Counting pairs by their shells: a lower bound on the ground-state energy of Ag²⁶⁺

In Ag²⁶⁺, 21 electrons move around a fixed nucleus of charge Z = 47. In atomic units their nonrelativistic Hamiltonian is H = Σ h_i + Σ 1/r_ij, with h = −½∇² − Z/r and the second sum over the 210 pairs. We bound the ground-state energy E in the continuum, by reducing H to a function of how many electrons are in each hydrogenic shell. Working is shown rounded, but the final bounds have been verified in exact and interval arithmetic. Bounds on E are rounded outwards, and the windows between them come from the printed numbers. Some other working uses unrounded values, so its last digits may not match, and a number printed as zero may only be small.

The shells K, L, M, N, O, … of h have n = 1, 2, 3, 4, 5, …, levels −1104.5/n², and room for 2n² electrons. An electron in the continuum has h ≥ 0, so it does no better than one in a high shell. Without any repulsion the lowest occupation is K²L⁸M¹¹, with the energy −1104.5(2 + 8/4 + 11/9) = −5767.9. From above, the hydrogenic state 1s² 2s² 2p⁶ 3s² 3p⁶ 3d³ ⁴F adds a repulsion of 1085.1. Its orbitals do better with the separate charges 46.6 for 1s, 44.8 for 2s, 43.1 for 2p, 41.2 for 3s, 38.8 for 3p and 35.2 for 3d, made orthogonal in order of n, and give E ≤ −4765.1.

A constant repulsion for each type of pair
Name a pair's type A by its two shells, and let Π_A project on the antisymmetric pair states of that type. Let r_A be the largest eigenvalue of r₁₂ within A, and c_AB the norm of its block between A and B. If a state has parts a and b of those types, then with any positive weights y, 2|a||b| ≤ (y_B/y_A)|a|² + (y_A/y_B)|b|². So on any chosen set of types, the matrix of r₁₂ is at most Σ d_A Π_A, with d_A = r_A + Σ c_AB y_B/y_A summed over the other chosen types. Bazley's inequality says that 1/r₁₂ is at least the inverse of that matrix. So 1/r₁₂ ≥ Σ Π_A/d_A, and pairs of the other types keep no repulsion. Then E is at least the lowest energy of any occupation of the shells. Electrons beyond the shells of those types do best to fill the next shells in order, so we consider only occupations in which they do. Each type that we add raises the d of the others.

We quote r and c for Z = 1, rounded up, so that a pair's repulsion is Z/d. Roughly, r² is the sum of the two shells' mean square radii, and the root mean square radius of an s orbital is n√((5n² + 1)/2), or 1.73 for K, 6.48 for L, 14.4 for M and 25.5 for N. If only one occupation mattered, with p_A pairs of type A, the best y_A would be proportional to √p_A/d_A. For each try we optimize the weights against all occupations, to two digits and between 0.000001 and 1.

To choose which types to try at each step, we take the four lowest occupations, less any that lie above the lowest by more than 3% of the window between our two bounds. We rank the types that keep no repulsion in them by their total number of pairs divided by √(n⁴ + n′⁴), a rough measure of r for the shells n and n′. We try adding each of the top three, and the top two together, as far as there are that many. We stop when nothing is left to try, or when every try gains under 0.6% of the window (1.2% if it adds two types).

Start
Take the types that occur in K²L⁸M¹¹.
type | r | c to the types above | y
KK | 2.19 | – | 0.46
KL | 6.27 | 0.64 | 1
LL | 9.71 | 0.25, 0.88 | 0.74
KM | 13.62 | 0.27, 1.82, 0.41 | 0.51
LM | 16.81 | 0.16, 0.42, 2.49, 0.71 | 0.96
MM | 23.32 | 0.05, 0.16, 1.26, 0.40, 2.76 | 0.52
The lowest occupation is K²L⁸M¹¹, at −5767.9 + 47(1/4.67 + 16/8.63 + 28/15.45 + 22/19.77 + 88/21.12 + 55/30.95) = −5253.9. Next come K²L⁸M¹⁰N at −5238.0 and K²L⁸M⁹N² at −5220.5. In K²L⁸M¹¹ the couplings cost most for LL, whose d is 9.71 + (0.25·0.46 + 0.88·1 + 0.41·0.51 + 2.49·0.96 + 1.26·0.52)/0.74 = 15.45.

Step 1
When both of a type's shells are full, each of its pair states is occupied exactly once, so the mean eigenvalue of r₁₂ can replace the largest. That follows from keeping the block of r₁₂ as a matrix and using the convexity of 1/x. The means are 5.55 for KL and 7.72 for LL.

Some couplings are forbidden by the Pauli principle. In K²L⁸M¹¹, a pair of type MM can't become LM. A pair's set of types may depend on the other electrons' shells, since those commute with everything that acts on the pair. So we can leave out any type for which they leave no room, and its coupling with it. An outer type then pays nothing for its coupling to a full inner shell, so the weights should fall steeply outwards, until an occupation with an inner hole comes down level with the lowest.
try | r | lowest occupations, within 1 | gain
use the means | – | K²L⁸M¹¹ | 21.9
drop the forbidden couplings | – | K²L⁷M¹² and K²L⁸M¹¹ | 163.0
So we drop the forbidden couplings. The weights become 1 for KK, 0.0057 for KL, 0.0000086 for LL, 0.0012 for KM, 0.000004 for LM and 0.000001 for MM. The lowest occupation is K²L⁷M¹², at −5614.5 + 47(1/2.19 + 14/6.65 + 21/11.01 + 24/22.27 + 84/22.85 + 66/34.36) = −5090.9. Next come K²L⁸M¹¹ at −5090.9 and K²L⁸M¹⁰N at −5085.7. In K²L⁷M¹² the couplings cost most for LM, whose d is 16.81 + (2.49·0.0000086 + 2.76·0.000001)/0.000004 = 22.85.

Step 2
In K²L⁸M¹⁰N, the pairs that keep no repulsion are 2 KN, 8 LN and 10 MN.
try | r | lowest occupations, within 1 | gain
add KN | 24.07 | K²L⁸M¹¹ and K²L⁷M¹² | 0.0
add LN | 26.99 | K²L⁸M¹¹ and K²L⁷M¹² | −0.4
add MN | 33.43 | K²L⁸M¹¹ and K²L⁷M¹² | −0.5
add LN and MN | 26.99 and 33.43 | K²L⁷M¹² and K²L⁸M¹¹ | −0.5
use the means | – | K²L⁷M¹² and K²L⁸M¹¹ | 21.0
A negative gain comes only from our limits on the weights, since a new type with y → 0 would cost nothing. So we use the means. The weights become 1 for KK, 0.0037 for KL, 0.0000041 for LL, 0.0013 for KM, 0.0000026 for LM and 0.000001 for MM. The lowest occupation is K²L⁷M¹², at −5614.5 + 47(1/2.19 + 14/6.91 + 21/11.60 + 24/18.80 + 84/21.80 + 66/30.50) = −5070.0. Next come K²L⁸M¹¹ at −5069.8 and K²L⁸M¹⁰N at −5064.2. In K²L⁷M¹² the couplings cost most for LM, whose d is 16.81 + (2.49·0.0000041 + 2.76·0.000001)/0.0000026 = 21.80.

Step 3
In K²L⁸M¹⁰N, the pairs that keep no repulsion are 2 KN, 8 LN and 10 MN.
try | r | lowest occupations, within 1 | gain
add KN | 24.07 | K²L⁷M¹² and K²L⁸M¹¹ | 0.0
add LN | 26.99 | K²L⁷M¹² and K²L⁸M¹¹ | −0.5
add MN | 33.43 | K²L⁷M¹² and K²L⁸M¹¹ | −0.6
add LN and MN | 26.99 and 33.43 | K²L⁷M¹² and K²L⁸M¹¹ | −0.6
The gain is small, so we stop.

The proof
These are the types that we have chosen.
type | r | c to the types above | y
KK | 2.19 | – | 1
KL | 6.27 | 0.64 | 0.0037
LL | 9.71 | 0.25, 0.88 | 0.0000041
KM | 13.62 | 0.27, 1.82, 0.41 | 0.0013
LM | 16.81 | 0.16, 0.42, 2.49, 0.71 | 0.0000026
MM | 23.32 | 0.05, 0.16, 1.26, 0.40, 2.76 | 0.000001
There are finitely many occupations to compare, and K²L⁷M¹² is the lowest of them all. So −5070.0 ≤ E ≤ −4765.1, a window of 304.9.

Where the repulsion went
The hydrogenic state's repulsion is 1085.1. Replacing ⟨1/r₁₂⟩ by 1/⟨r₁₂⟩ in each of its pair states leaves 877.0. Using one distance for each type leaves 760.2. Paying for the couplings leaves 698.1. The occupation K²L⁷M¹² then lies another 0.1 below K²L⁸M¹¹.

A second case, with the same method and notation
In In¹⁹⁺, 30 electrons move around a fixed nucleus of charge Z = 49. In atomic units their nonrelativistic Hamiltonian is H = Σ h_i + Σ 1/r_ij, with h = −½∇² − Z/r and the second sum over the 435 pairs. We bound the ground-state energy E in the continuum, by reducing H to a function of how many electrons are in each hydrogenic shell.

The shells K, L, M, N, O, … of h have n = 1, 2, 3, 4, 5, …, levels −1200.5/n², and room for 2n² electrons. Without any repulsion the lowest occupation is K²L⁸M¹⁸N², with the energy −1200.5(2 + 8/4 + 18/9 + 2/16) = −7353. From above, the hydrogenic state 1s² 2s² 2p⁶ 3s² 3p⁶ 3d¹⁰ 4s² ¹S adds a repulsion of 1994. Its orbitals do better with the separate charges 48.5 for 1s, 46.6 for 2s, 44.8 for 2p, 42.9 for 3s, 39.3 for 3p, 34.1 for 3d and 37.5 for 4s, made orthogonal in order of n, and give E ≤ −5575.

We quote r and c for Z = 1, rounded up, so that a pair's repulsion is Z/d. Roughly, r² is the sum of the two shells' mean square radii, and the root mean square radius of an s orbital is n√((5n² + 1)/2), or 1.73 for K, 6.48 for L, 14.4 for M, 25.5 for N and 39.7 for O.

Start
Take the types that occur in K²L⁸M¹⁸N².
type | r | c to the types above | y
KK | 2.19 | – | 0.36
KL | 6.27 | 0.64 | 0.76
LL | 9.71 | 0.25, 0.88 | 0.49
KM | 13.62 | 0.27, 1.82, 0.41 | 0.57
LM | 16.81 | 0.16, 0.42, 2.49, 0.71 | 1
MM | 23.32 | 0.05, 0.16, 1.26, 0.40, 2.76 | 0.74
KN | 24.07 | 0.17, 0.77, 0.20, 3.78, 0.36, 0.16 | 0.0031
LN | 26.99 | 0.10, 0.24, 1.05, 0.44, 3.80, 1.84, 0.73 | 0.022
MN | 33.43 | 0.05, 0.12, 0.78, 0.21, 1.65, 5.37, 0.30, 2.25 | 0.13
NN | 42.95 | 0.02, 0.05, 0.26, 0.11, 0.64, 3.13, 0.25, 1.17, 5.63 | 0.000001
The lowest occupation is K²L⁸M¹⁸N², at −7353 + 49(1/4.88 + 16/9.24 + 28/18.98 + 36/18.42 + 144/21.15 + 153/29.38 + 4/1131.32 + 16/319.72 + 36/81.78 + 1/3949957.95) = −6477. Next come K²L⁸M¹⁸NO at −6462 and K²L⁸M¹⁷N³ at −6461. In K²L⁸M¹⁸N² the couplings cost most for LM, whose d is 16.81 + (0.16·0.36 + 0.42·0.76 + 2.49·0.49 + 0.71·0.57 + 2.76·0.74 + 0.36·0.0031 + 3.80·0.022 + 1.65·0.13 + 0.64·0.000001)/1 = 21.15.

Step 1
In K²L⁸M¹⁸NO, the pairs that keep no repulsion are 2 KO, 8 LO, 18 MO and 1 NO.

When both of a type's shells are full, each of its pair states is occupied exactly once, so the mean eigenvalue of r₁₂ can replace the largest. The means are 5.55 for KL, 7.72 for LL, 11.62 for KM, 12.74 for LM and 16.51 for MM.

Some couplings are forbidden by the Pauli principle. In K²L⁸M¹⁸N², a pair of type NN can't become MN.
try | r | lowest occupations, within 2 | gain
add KO | 37.54 | K²L⁸M¹⁸N² | 0
add LO | 40.34 | K²L⁸M¹⁸N² | 0
add MO | 46.49 | K²L⁸M¹⁸N² | 0
add LO and MO | 40.34 and 46.49 | K²L⁸M¹⁸N² | 0
use the means | – | K²L⁸M¹⁷N³ | 38
drop the forbidden couplings | – | K²L⁸M¹⁷N³, K²L⁷M¹⁷N⁴ and K²L⁸M¹⁷N²O | 251
So we drop the forbidden couplings. The weights become 1 for KK, 0.027 for KL, 0.00016 for LL, 0.0093 for KM, 0.00013 for LM, 0.000052 for MM, 0.001 for KN, 0.000016 for LN, 0.000016 for MN and 0.000001 for NN. The lowest occupation is K²L⁸M¹⁷N³, at −7295 + 49(1/2.19 + 16/6.93 + 28/11.92 + 34/14.03 + 136/18.59 + 136/25.03 + 6/59.23 + 24/60.19 + 51/51.23 + 3/133.03) = −6226. Next come K²L⁷M¹⁷N⁴ at −6226 and K²L⁸M¹⁷N²O at −6224. In K²L⁸M¹⁷N³ the couplings cost most for LM, whose d is 16.81 + (2.76·0.000052 + 3.80·0.000016 + 1.65·0.000016 + 0.64·0.000001)/0.00013 = 18.59.

Step 2
In K²L⁸M¹⁷N²O, the pairs that keep no repulsion are 2 KO, 8 LO, 17 MO and 2 NO.
try | r | lowest occupations, within 2 | gain
add KO | 37.54 | K²L⁷M¹⁷N⁴, K²L⁸M¹⁷N³ and K²L⁸M¹⁷N²O | 0
add LO | 40.34 | K²L⁷M¹⁷N⁴ and K²L⁸M¹⁷N³ | 0
add MO | 46.49 | K²L⁸M¹⁷N³ and K²L⁷M¹⁷N⁴ | 0
add LO and MO | 40.34 and 46.49 | K²L⁷M¹⁷N⁴ and K²L⁸M¹⁷N³ | 0
use the means | – | K²L⁷M¹⁷N⁴, K²L⁸M¹⁷N³ and K²L⁸M¹⁷N²O | 18
So we use the means. The weights become 1 for KK, 0.019 for KL, 0.000087 for LL, 0.0085 for KM, 0.000075 for LM, 0.000044 for MM, 0.00098 for KN, 0.000011 for LN, 0.000014 for MN and 0.0000011 for NN. The lowest occupation is K²L⁷M¹⁷N⁴, at −7070 + 49(1/2.20 + 14/7.13 + 21/12.12 + 34/18.13 + 119/22.19 + 136/30.27 + 8/71.82 + 28/64.18 + 68/61.36 + 6/169.94) = −6209. Next come K²L⁸M¹⁷N³ at −6209 and K²L⁸M¹⁷N²O at −6208. In K²L⁷M¹⁷N⁴ the couplings cost most for LM, whose d is 16.81 + (2.49·0.000087 + 2.76·0.000044 + 3.80·0.000011 + 1.65·0.000014 + 0.64·0.0000011)/0.000075 = 22.19.

Step 3
In K²L⁸M¹⁷N²O, the pairs that keep no repulsion are 2 KO, 8 LO, 17 MO and 2 NO.
try | r | lowest occupations, within 2 | gain
add KO | 37.54 | K²L⁸M¹⁷N³, K²L⁷M¹⁷N⁴ and K²L⁸M¹⁷N²O | 0
add LO | 40.34 | K²L⁷M¹⁷N⁴, K²L⁸M¹⁷N³ and K²L⁸M¹⁷N²O | 0
add MO | 46.49 | K²L⁸M¹⁷N³ and K²L⁷M¹⁷N⁴ | 0
add LO and MO | 40.34 and 46.49 | K²L⁸M¹⁷N³ and K²L⁷M¹⁷N⁴ | −1
A negative gain comes only from our limits on the weights, since a new type with y → 0 would cost nothing. Nothing here helps, so we stop.

The proof
These are the types that we have chosen.
type | r | c to the types above | y
KK | 2.19 | – | 1
KL | 6.27 | 0.64 | 0.019
LL | 9.71 | 0.25, 0.88 | 0.000087
KM | 13.62 | 0.27, 1.82, 0.41 | 0.0085
LM | 16.81 | 0.16, 0.42, 2.49, 0.71 | 0.000075
MM | 23.32 | 0.05, 0.16, 1.26, 0.40, 2.76 | 0.000044
KN | 24.07 | 0.17, 0.77, 0.20, 3.78, 0.36, 0.16 | 0.00098
LN | 26.99 | 0.10, 0.24, 1.05, 0.44, 3.80, 1.84, 0.73 | 0.000011
MN | 33.43 | 0.05, 0.12, 0.78, 0.21, 1.65, 5.37, 0.30, 2.25 | 0.000014
NN | 42.95 | 0.02, 0.05, 0.26, 0.11, 0.64, 3.13, 0.25, 1.17, 5.63 | 0.0000011
There are finitely many occupations to compare, and K²L⁷M¹⁷N⁴ is the lowest of them all. So −6209 ≤ E ≤ −5575, a window of 634.

Where the repulsion went
The hydrogenic state's repulsion is 1994. Replacing ⟨1/r₁₂⟩ by 1/⟨r₁₂⟩ in each of its pair states leaves 1624. Using one distance for each type leaves 1592. Paying for the couplings leaves 1502. The occupation K²L⁷M¹⁷N⁴ then lies another 357 below K²L⁸M¹⁸N².

A third case, with the same method and notation
In In¹⁷⁺, 32 electrons move around a fixed nucleus of charge Z = 49. In atomic units their nonrelativistic Hamiltonian is H = Σ h_i + Σ 1/r_ij, with h = −½∇² − Z/r and the second sum over the 496 pairs. We bound the ground-state energy E in the continuum, by reducing H to a function of how many electrons are in each hydrogenic shell.

The shells K, L, M, N, O, … of h have n = 1, 2, 3, 4, 5, …, levels −1200.5/n², and room for 2n² electrons. Without any repulsion the lowest occupation is K²L⁸M¹⁸N⁴, with the energy −1200.5(2 + 8/4 + 18/9 + 4/16) = −7503. From above, the hydrogenic state 1s² 2s² 2p⁶ 3s² 3p⁶ 3d¹⁰ 4s² 4p² ³P adds a repulsion of 2141. Its orbitals do better with the separate charges 48.5 for 1s, 46.6 for 2s, 44.8 for 2p, 42.8 for 3s, 39.4 for 3p, 34 for 3d, 37.3 for 4s and 33.7 for 4p, made orthogonal in order of n, and give E ≤ −5607.

Start
Take the types that occur in K²L⁸M¹⁸N⁴.
type | r | c to the types above | y
KK | 2.19 | – | 0.37
KL | 6.27 | 0.64 | 0.78
LL | 9.71 | 0.25, 0.88 | 0.5
KM | 13.62 | 0.27, 1.82, 0.41 | 0.57
LM | 16.81 | 0.16, 0.42, 2.49, 0.71 | 1
MM | 23.32 | 0.05, 0.16, 1.26, 0.40, 2.76 | 0.73
KN | 24.07 | 0.17, 0.77, 0.20, 3.78, 0.36, 0.16 | 0.065
LN | 26.99 | 0.10, 0.24, 1.05, 0.44, 3.80, 1.84, 0.73 | 0.13
MN | 33.43 | 0.05, 0.12, 0.78, 0.21, 1.65, 5.37, 0.30, 2.25 | 0.27
NN | 42.95 | 0.02, 0.05, 0.26, 0.11, 0.64, 3.13, 0.25, 1.17, 5.63 | 0.000001
The lowest occupation is K²L⁸M¹⁸N⁴, at −7503 + 49(1/4.93 + 16/9.30 + 28/19.28 + 36/19.03 + 144/21.82 + 153/30.80 + 8/79.01 + 32/79.28 + 72/57.52 + 6/4852492.95) = −6592. Next come K²L⁸M¹⁸N³O at −6587 and K²L⁸M¹⁸N²O² at −6581. In K²L⁸M¹⁸N⁴ the couplings cost most for LM, whose d is 16.81 + (0.16·0.37 + 0.42·0.78 + 2.49·0.5 + 0.71·0.57 + 2.76·0.73 + 0.36·0.065 + 3.80·0.13 + 1.65·0.27 + 0.64·0.000001)/1 = 21.82.

Step 1
In K²L⁸M¹⁸N³O, the pairs that keep no repulsion are 2 KO, 8 LO, 18 MO and 3 NO.

When both of a type's shells are full, each of its pair states is occupied exactly once, so the mean eigenvalue of r₁₂ can replace the largest. The means are 5.55 for KL, 7.72 for LL, 11.62 for KM, 12.74 for LM and 16.51 for MM.

Some couplings are forbidden by the Pauli principle. In K²L⁸M¹⁸N⁴, a pair of type NN can't become MN.
try | r | lowest occupations, within 2 | gain
add KO | 37.54 | K²L⁸M¹⁸N⁴ | 0
add LO | 40.34 | K²L⁸M¹⁸N⁴ | 0
add MO | 46.49 | K²L⁸M¹⁸N⁴ | 0
add LO and MO | 40.34 and 46.49 | K²L⁸M¹⁸N⁴ | 0
use the means | – | K²L⁸M¹⁷N⁵ | 45
drop the forbidden couplings | – | K²L⁷M¹⁷N⁶, K²L⁸M¹⁷N²O³, K²L⁸M¹⁷N³O² and 4 more | 265
So we drop the forbidden couplings. The weights become 1 for KK, 0.019 for KL, 0.000075 for LL, 0.0067 for KM, 0.000057 for LM, 0.000026 for MM, 0.00087 for KN, 0.0000087 for LN, 0.0000093 for MN and 0.000001 for NN. The lowest occupation is K²L⁷M¹⁷N⁶, at −7220 + 49(1/2.20 + 14/6.95 + 21/11.82 + 34/19.28 + 119/22.21 + 136/32.03 + 12/70.03 + 42/63.48 + 102/61.27 + 15/141.97) = −6327. Next come K²L⁸M¹⁷N²O³ at −6327 and K²L⁸M¹⁷N³O² at −6327. In K²L⁷M¹⁷N⁶ the couplings cost most for LM, whose d is 16.81 + (2.49·0.000075 + 2.76·0.000026 + 3.80·0.0000087 + 1.65·0.0000093 + 0.64·0.000001)/0.000057 = 22.21.

Step 2
In K²L⁸M¹⁷N²O³, the pairs that keep no repulsion are 6 KO, 24 LO, 51 MO, 6 NO and 3 OO.
try | r | lowest occupations, within 2 | gain
add KO | 37.54 | K²L⁸M¹⁷N⁴O, K²L⁸M¹⁷N³O², K²L⁷M¹⁷N⁶ and 3 more | 0
add LO | 40.34 | K²L⁷M¹⁷N⁶, K²L⁸M¹⁷N³O², K²L⁸M¹⁷N⁴O and 3 more | 1
add MO | 46.49 | K²L⁸M¹⁷N⁴O, K²L⁷M¹⁷N⁶, K²L⁸M¹⁷N⁵ and 2 more | 1
add LO and MO | 40.34 and 46.49 | K²L⁸M¹⁷N⁴O, K²L⁷M¹⁷N⁶, K²L⁸M¹⁷N⁵ and 2 more | 1
use the means | – | K²L⁸M¹⁷NO⁴, K²L⁷M¹⁷N⁶, K²L⁸M¹⁷N²O³ and 3 more | 17
So we use the means. The weights become 1 for KK, 0.013 for KL, 0.000038 for LL, 0.0057 for KM, 0.000033 for LM, 0.00002 for MM, 0.00085 for KN, 0.0000055 for LN, 0.0000074 for MN and 0.000001 for NN. The lowest occupation is K²L⁸M¹⁷NO⁴, at −7337 + 49(1/2.19 + 16/6.40 + 28/10.19 + 34/14.19 + 136/19.51 + 136/25.46 + 2/49.42 + 8/53.03 + 17/48.70) = −6310. Next come K²L⁷M¹⁷N⁶ at −6310 and K²L⁸M¹⁷N²O³ at −6310. In K²L⁸M¹⁷NO⁴ the couplings cost most for LM, whose d is 16.81 + (2.76·0.00002 + 3.80·0.0000055 + 1.65·0.0000074 + 0.64·0.000001)/0.000033 = 19.51.

Step 3
In K²L⁸M¹⁷NO⁴, the pairs that keep no repulsion are 8 KO, 32 LO, 68 MO, 4 NO and 6 OO.
try | r | lowest occupations, within 2 | gain
add KO | 37.54 | K²L⁸M¹⁷N²O³, K²L⁷M¹⁷N⁶, K²L⁸M¹⁷N³O² and 3 more | 0
add LO | 40.34 | K²L⁸M¹⁷N³O², K²L⁷M¹⁷N⁶, K²L⁸M¹⁷N⁴O and 3 more | 1
add MO | 46.49 | K²L⁷M¹⁷N⁶, K²L⁸M¹⁷N⁴O, K²L⁸M¹⁷N³O² and 3 more | 1
add LO and MO | 40.34 and 46.49 | K²L⁸M¹⁷N³O², K²L⁸M¹⁷N⁴O, K²L⁷M¹⁷N⁶ and 3 more | 1
The gain is small, so we stop.

The proof
These are the types that we have chosen.
type | r | c to the types above | y
KK | 2.19 | – | 1
KL | 6.27 | 0.64 | 0.013
LL | 9.71 | 0.25, 0.88 | 0.000038
KM | 13.62 | 0.27, 1.82, 0.41 | 0.0057
LM | 16.81 | 0.16, 0.42, 2.49, 0.71 | 0.000033
MM | 23.32 | 0.05, 0.16, 1.26, 0.40, 2.76 | 0.00002
KN | 24.07 | 0.17, 0.77, 0.20, 3.78, 0.36, 0.16 | 0.00085
LN | 26.99 | 0.10, 0.24, 1.05, 0.44, 3.80, 1.84, 0.73 | 0.0000055
MN | 33.43 | 0.05, 0.12, 0.78, 0.21, 1.65, 5.37, 0.30, 2.25 | 0.0000074
NN | 42.95 | 0.02, 0.05, 0.26, 0.11, 0.64, 3.13, 0.25, 1.17, 5.63 | 0.000001
There are finitely many occupations to compare, and K²L⁸M¹⁷NO⁴ is the lowest of them all. So −6310 ≤ E ≤ −5607, a window of 703.

Where the repulsion went
The hydrogenic state's repulsion is 2141. Replacing ⟨1/r₁₂⟩ by 1/⟨r₁₂⟩ in each of its pair states leaves 1742. Using one distance for each type leaves 1688. Paying for the couplings leaves 1580. The occupation K²L⁸M¹⁷NO⁴ then lies another 387 below K²L⁸M¹⁸N⁴.

A fourth case, with the same method and notation
In In¹⁶⁺, 33 electrons move around a fixed nucleus of charge Z = 49. In atomic units their nonrelativistic Hamiltonian is H = Σ h_i + Σ 1/r_ij, with h = −½∇² − Z/r and the second sum over the 528 pairs. We bound the ground-state energy E in the continuum, by reducing H to a function of how many electrons are in each hydrogenic shell.

The shells K, L, M, N, O, … of h have n = 1, 2, 3, 4, 5, …, levels −1200.5/n², and room for 2n² electrons. Without any repulsion the lowest occupation is K²L⁸M¹⁸N⁵, with the energy −1200.5(2 + 8/4 + 18/9 + 5/16) = −7578. From above, the hydrogenic state 1s² 2s² 2p⁶ 3s² 3p⁶ 3d¹⁰ 4s² 4p³ ⁴S° adds a repulsion of 2217. Its orbitals do better with the separate charges 48.5 for 1s, 46.6 for 2s, 44.8 for 2p, 42.8 for 3s, 39.5 for 3p, 33.9 for 3d, 37.2 for 4s and 33.6 for 4p, made orthogonal in order of n, and give E ≤ −5621.

Start
Take the types that occur in K²L⁸M¹⁸N⁵.
type | r | c to the types above | y
KK | 2.19 | – | 0.37
KL | 6.27 | 0.64 | 0.78
LL | 9.71 | 0.25, 0.88 | 0.5
KM | 13.62 | 0.27, 1.82, 0.41 | 0.57
LM | 16.81 | 0.16, 0.42, 2.49, 0.71 | 0.99
MM | 23.32 | 0.05, 0.16, 1.26, 0.40, 2.76 | 0.72
KN | 24.07 | 0.17, 0.77, 0.20, 3.78, 0.36, 0.16 | 0.09
LN | 26.99 | 0.10, 0.24, 1.05, 0.44, 3.80, 1.84, 0.73 | 0.17
MN | 33.43 | 0.05, 0.12, 0.78, 0.21, 1.65, 5.37, 0.30, 2.25 | 0.32
NN | 42.95 | 0.02, 0.05, 0.26, 0.11, 0.64, 3.13, 0.25, 1.17, 5.63 | 0.015
The lowest occupation is K²L⁸M¹⁸N⁵, at −7578 + 49(1/4.95 + 16/9.34 + 28/19.38 + 36/19.23 + 144/22.10 + 153/31.41 + 10/64.22 + 40/67.52 + 90/54.10 + 10/386.24) = −6644. Next come K²L⁸M¹⁸N⁴O at −6642 and K²L⁸M¹⁸N³O² at −6639. In K²L⁸M¹⁸N⁵ the couplings cost most for LM, whose d is 16.81 + (0.16·0.37 + 0.42·0.78 + 2.49·0.5 + 0.71·0.57 + 2.76·0.72 + 0.36·0.09 + 3.80·0.17 + 1.65·0.32 + 0.64·0.015)/0.99 = 22.10.

Step 1
In K²L⁸M¹⁸N⁴O, the pairs that keep no repulsion are 2 KO, 8 LO, 18 MO and 4 NO.

When both of a type's shells are full, each of its pair states is occupied exactly once, so the mean eigenvalue of r₁₂ can replace the largest. The means are 5.55 for KL, 7.72 for LL, 11.62 for KM, 12.74 for LM and 16.51 for MM.

Some couplings are forbidden by the Pauli principle. In K²L⁸M¹⁸N⁵, a pair of type NN can't become MN.
try | r | lowest occupations, within 2 | gain
add LO | 40.34 | K²L⁸M¹⁸N⁵ | 0
add MO | 46.49 | K²L⁸M¹⁸N⁵ | 0
add NO | 56.08 | K²L⁸M¹⁸N⁵ | 0
add LO and MO | 40.34 and 46.49 | K²L⁸M¹⁸N⁵ | 0
use the means | – | K²L⁸M¹⁷N⁶ and K²L⁸M¹⁷N⁵O | 47
drop the forbidden couplings | – | K²L⁷M¹⁷N⁷, K²L⁸M¹⁷N³O³, K²L⁸M¹⁷N²O⁴ and 4 more | 267
So we drop the forbidden couplings. The weights become 1 for KK, 0.016 for KL, 0.000055 for LL, 0.0058 for KM, 0.000042 for LM, 0.00002 for MM, 0.00074 for KN, 0.0000064 for LN, 0.000007 for MN and 0.000001 for NN. The lowest occupation is K²L⁷M¹⁷N⁷, at −7295 + 49(1/2.20 + 14/6.97 + 21/11.84 + 34/19.13 + 119/22.25 + 136/31.74 + 14/70.38 + 49/63.59 + 119/61.53 + 21/116.73) = −6377. Next come K²L⁸M¹⁷N³O³ at −6377 and K²L⁸M¹⁷N²O⁴ at −6377. In K²L⁷M¹⁷N⁷ the couplings cost most for LM, whose d is 16.81 + (2.49·0.000055 + 2.76·0.00002 + 3.80·0.0000064 + 1.65·0.000007 + 0.64·0.000001)/0.000042 = 22.25.

Step 2
In K²L⁸M¹⁷N³O³, the pairs that keep no repulsion are 6 KO, 24 LO, 51 MO, 9 NO and 3 OO.
try | r | lowest occupations, within 2 | gain
add LO | 40.34 | K²L⁸M¹⁷N⁴O², K²L⁷M¹⁷N⁷, K²L⁸M¹⁷N⁵O and 3 more | 3
add MO | 46.49 | K²L⁸M¹⁷N⁴O², K²L⁷M¹⁷N⁷, K²L⁸M¹⁷N⁵O and 3 more | 4
add NO | 56.08 | K²L⁸M¹⁷N⁶, K²L⁸M¹⁷N⁵O, K²L⁸M¹⁷N⁴O² and 5 more | 0
add LO and MO | 40.34 and 46.49 | K²L⁷M¹⁷N⁷, K²L⁸M¹⁷N⁵O, K²L⁸M¹⁷N⁴O² and 2 more | 4
use the means | – | K²L⁷M¹⁷N⁷, K²L⁸M¹⁷NO⁵, K²L⁸M¹⁷O⁶ and 3 more | 17
So we use the means. The weights become 1 for KK, 0.011 for KL, 0.000028 for LL, 0.0049 for KM, 0.000024 for LM, 0.000014 for MM, 0.00076 for KN, 0.000004 for LN, 0.0000056 for MN and 0.000001 for NN. The lowest occupation is K²L⁷M¹⁷N⁷, at −7295 + 49(1/2.20 + 14/7.14 + 21/12.16 + 34/18.30 + 119/22.37 + 136/30.95 + 14/59.60 + 49/60.58 + 119/56.54 + 21/94.52) = −6359. Next come K²L⁸M¹⁷NO⁵ at −6359 and K²L⁸M¹⁷O⁶ at −6359. In K²L⁷M¹⁷N⁷ the couplings cost most for LM, whose d is 16.81 + (2.49·0.000028 + 2.76·0.000014 + 3.80·0.000004 + 1.65·0.0000056 + 0.64·0.000001)/0.000024 = 22.37.

Step 3
In K²L⁸M¹⁷NO⁵, the pairs that keep no repulsion are 10 KO, 40 LO, 85 MO, 5 NO and 10 OO.
try | r | lowest occupations, within 2 | gain
add KO | 37.54 | K²L⁷M¹⁷N⁷, K²L⁸M¹⁷N²O⁴, K²L⁸M¹⁷NO⁵ and 3 more | 1
add LO | 40.34 | K²L⁷M¹⁷N⁷, K²L⁸M¹⁷N³O³, K²L⁸M¹⁷N⁴O² and 3 more | 2
add MO | 46.49 | K²L⁸M¹⁷N⁵O, K²L⁷M¹⁷N⁷, K²L⁸M¹⁷N⁴O² and 2 more | 3
add LO and MO | 40.34 and 46.49 | K²L⁷M¹⁷N⁷, K²L⁸M¹⁷N⁴O², K²L⁸M¹⁷N⁵O and 3 more | 3
The gain is small, so we stop.

The proof
These are the types that we have chosen.
type | r | c to the types above | y
KK | 2.19 | – | 1
KL | 6.27 | 0.64 | 0.011
LL | 9.71 | 0.25, 0.88 | 0.000028
KM | 13.62 | 0.27, 1.82, 0.41 | 0.0049
LM | 16.81 | 0.16, 0.42, 2.49, 0.71 | 0.000024
MM | 23.32 | 0.05, 0.16, 1.26, 0.40, 2.76 | 0.000014
KN | 24.07 | 0.17, 0.77, 0.20, 3.78, 0.36, 0.16 | 0.00076
LN | 26.99 | 0.10, 0.24, 1.05, 0.44, 3.80, 1.84, 0.73 | 0.000004
MN | 33.43 | 0.05, 0.12, 0.78, 0.21, 1.65, 5.37, 0.30, 2.25 | 0.0000056
NN | 42.95 | 0.02, 0.05, 0.26, 0.11, 0.64, 3.13, 0.25, 1.17, 5.63 | 0.000001
There are finitely many occupations to compare, and K²L⁷M¹⁷N⁷ is the lowest of them all. So −6360 ≤ E ≤ −5621, a window of 739.

Where the repulsion went
The hydrogenic state's repulsion is 2217. Replacing ⟨1/r₁₂⟩ by 1/⟨r₁₂⟩ in each of its pair states leaves 1802. Using one distance for each type leaves 1737. Paying for the couplings leaves 1622. The occupation K²L⁷M¹⁷N⁷ then lies another 403 below K²L⁸M¹⁸N⁵.